A one-dimensional cluster A₃BC with contact forces

The real line holds three bosons A of mass 1, one particle B of mass 1 and one particle C of mass 5. H = Σpᵢ²/2mᵢ + Σgᵢⱼδ(xᵢ − xⱼ) over ten pairs (ħ = 1), where g(AA) = −1, g(AB) = −2, g(AC) = −3 and g(BC) = 1. Is A₃BC stable, and where is the bottom E of its spectrum?

Decimal bounds, including those on the margin of stability, are rounded outwards (lower ones down, upper ones up). Percentages come from the printed bounds.

A pair of reduced mass μ has the cusp exp(−κ|x|), with κ = −μg: κ(AA) = 1 × 1/2 = 1/2, κ(AB) = 2 × 1/2 = 1, κ(AC) = 3 × 5/6 = 5/2 and κ(BC) = −1 × 5/6 = −5/6. So A₂ is bound at −½ × 1/2 × 1 = −1/4, AB is bound at −½ × 1 × 2 = −1 and AC is bound at −½ × 5/2 × 3 = −15/4.

Hall–Post: the internal kinetic energy is the sum of the pairs' relative ones with weights (mᵢ + mⱼ)/9, and each weight divides that pair's energy. Dropping the BC repulsion leaves E ≥ −3 × (1/4)/(2/9) − 3 × 1/(2/9) − 3 × (15/4)/(2/3) = −135/4 = −33.7500.

Barta: E is at least the least Hψ/ψ of any positive ψ. The product ψ of the ten cusps cancels every δ, and decays in each gap at the rate a = Σκ of the pairs spanning it. With vᵢ = −∂ᵢ ln ψ/mᵢ, the ten orderings up to reflection have
ordering | a | v | Hψ/ψ = −Σ½mv² | probability, rounded to sum to 1
AAABC | 9/2, 8, 21/2, 20/3 | −9/2, −7/2, −5/2, 23/6, 4/3 | −187/6 | 0.0245
AAACB | 9/2, 8, 21/2, 13/6 | −9/2, −7/2, −5/2, 5/3, 13/6 | −86/3 | 0.0753
AABAC | 9/2, 8, 37/6, 20/3 | −9/2, −7/2, 11/6, −1/2, 4/3 | −45/2 | 0.0417
AABCA | 9/2, 8, 37/6, 9/2 | −9/2, −7/2, 11/6, 1/3, 9/2 | −85/3 | 0.0617
AACAB | 9/2, 8, 14/3, 13/6 | −9/2, −7/2, 2/3, 5/2, 13/6 | −137/6 | 0.1695
AACBA | 9/2, 8, 14/3, 9/2 | −9/2, −7/2, 2/3, 1/6, 9/2 | −55/2 | 0.0816
ABAAC | 9/2, 14/3, 37/6, 20/3 | −9/2, −1/6, −3/2, −1/2, 4/3 | −95/6 | 0.0715
ABACA | 9/2, 14/3, 37/6, 9/2 | −9/2, −1/6, −3/2, 1/3, 9/2 | −65/3 | 0.1059
ACAAB | 9/2, 37/6, 14/3, 13/6 | −9/2, −1/3, 3/2, 5/2, 13/6 | −17 | 0.2199
BAAAC | 13/6, 14/3, 37/6, 20/3 | −13/6, −5/2, −3/2, −1/2, 4/3 | −67/6 | 0.1484
The least value, in AAABC, proves E ≥ −187/6 ≥ −31.1667. The probabilities go as 1/Πa, and averaging with their unrounded values gives E ≤ −20.5453.

The v need not be a gradient. Squaring ∂ᵢ + mᵢvᵢ proves E ≥ −max Σ½mv² whenever the separation speeds of two neighbours, before and after their exchange, add up to at least −2g: 2 for AA, 4 for AB, 6 for AC and −2 for BC. The optimum rounds to this, with v reversed and negated in mirror images.
ordering | v | Σ½mv²
AAABC | −3.84, −2.84, −1.84, 3.46, 1.02 | 21.6852
AAACB | −4.03, −3.03, −2.03, 1.44, 1.88 | 21.72255
AABAC | −4.35, −3.35, 0.57, −0.73, 1.58 | 21.7424
AABCA | −3.97, −2.97, 1.7, 0.26, 3.95 | 21.70615
AACAB | −4.12, −3.12, 0.3, 2.83, 2.87 | 21.7023
AACBA | −4.04, −3.04, 0.6, 0.04, 4 | 21.6824
ABAAC | −4.67, −1.75, −1.67, −0.67, 1.75 | 21.71085
ABACA | −4.43, −1.08, −1.75, 0.61, 4.19 | 21.6352
ACAAB | −4.16, −0.78, 1.8, 2.8, 3.45 | 21.66505
BAAAC | −3.86, −2.78, −1.78, −0.78, 1.84 | 21.6664
In AACAB, for instance, AA has 2 × 1 = 2, AC has 3.42 + 2.58 = 6 with ACAAB, CA has 2.53 + 3.47 = 6 with AAACB and AB has 0.04 + 3.96 = 4 with AACBA. Hence E ≥ −21.7424.

For an upper bound, let the rate in a gap depend freely on the two groups that it separates: a = 4.3 for A–A₂BC, 2.8 for B–A₃C, 7.7 for C–A₃B, 7.6 for A₂–ABC, 5.3 for AB–A₂C, 7 for AC–A₂B and 9.9 for BC–A₃.
ordering | probability, rounded to sum to 1 | v | Σ½mv² | contacts Σga
AAABC | 0.0328 | −4.3, −3.3, −2.3, 2.2, 1.54 | 25.68 | −4.3 − 7.6 − 19.8 + 7.7 = −24
AAACB | 0.0901 | −4.3, −3.3, −2.3, 1.42, 2.8 | 26.30 | −4.3 − 7.6 − 29.7 + 2.8 = −38.8
AABAC | 0.0463 | −4.3, −3.3, 0.6, −0.7, 1.54 | 21.04 | −4.3 − 15.2 − 14 − 23.1 = −56.6
AABCA | 0.0829 | −4.3, −3.3, 0.6, 0.54, 4.3 | 24.84 | −4.3 − 15.2 + 7 − 12.9 = −25.4
AACAB | 0.1683 | −4.3, −3.3, 0.46, 2.5, 2.8 | 22.26 | −4.3 − 22.8 − 15.9 − 5.6 = −48.6
AACBA | 0.1096 | −4.3, −3.3, 0.46, 1, 4.3 | 24.96 | −4.3 − 22.8 + 5.3 − 8.6 = −30.4
ABAAC | 0.0664 | −4.3, −1, −1.7, −0.7, 1.54 | 17.36 | −8.6 − 10.6 − 7 − 23.1 = −49.3
ABACA | 0.1189 | −4.3, −1, −1.7, 0.54, 4.3 | 21.16 | −8.6 − 10.6 − 21 − 12.9 = −53.1
ACAAB | 0.1827 | −4.3, −0.54, 1.7, 2.5, 2.8 | 18.46 | −12.9 − 21 − 5.3 − 5.6 = −44.8
BAAAC | 0.1020 | −2.8, −2.5, −1.7, −0.7, 1.54 | 14.66 | −5.6 − 5.3 − 7 − 23.1 = −41
The unrounded entries give E ≤ −21.2091, and sums of 3, 8 and 24 such functions, with identical particles told apart and then symmetrized, give −21.2715, −21.3577 and −21.4019 (3.0 s).

Against E ≤ −21.4019, relative gaps are 58% for Hall–Post, 46% for Barta and 1.3% for the unrounded v, whose bound is −21.6877 (30 ms). Dropping the BC repulsion lowers that to −23.357. Uncertified, the optimum's multipliers (and the trial state) give probability 0.174 (0.176) to AACAB, 0.156 (0.173) to ACAAB and 0.121 (0.121) to ABACA, the trial state's three likeliest orderings, while ⟨δ⟩ is 1.99 (1.97) for AA, 1.80 (1.76) for AB, 3.12 (3.10) for AC and 1.42 (1.59) for BC.

The same bound on the fragments gives thresholds of −16 for B + A₃C, at least −11.8168 for A + A₂BC, −10 for AB + A₂C, at least −6.6228 for AC + A₂B, at least −5.8600 for C + A₃B, at least −4.8937 for A₂ + ABC and −1 for BC + A₃. So A₃BC is stable, by at least 5.4019 and at most 5.6877, against B + A₃C.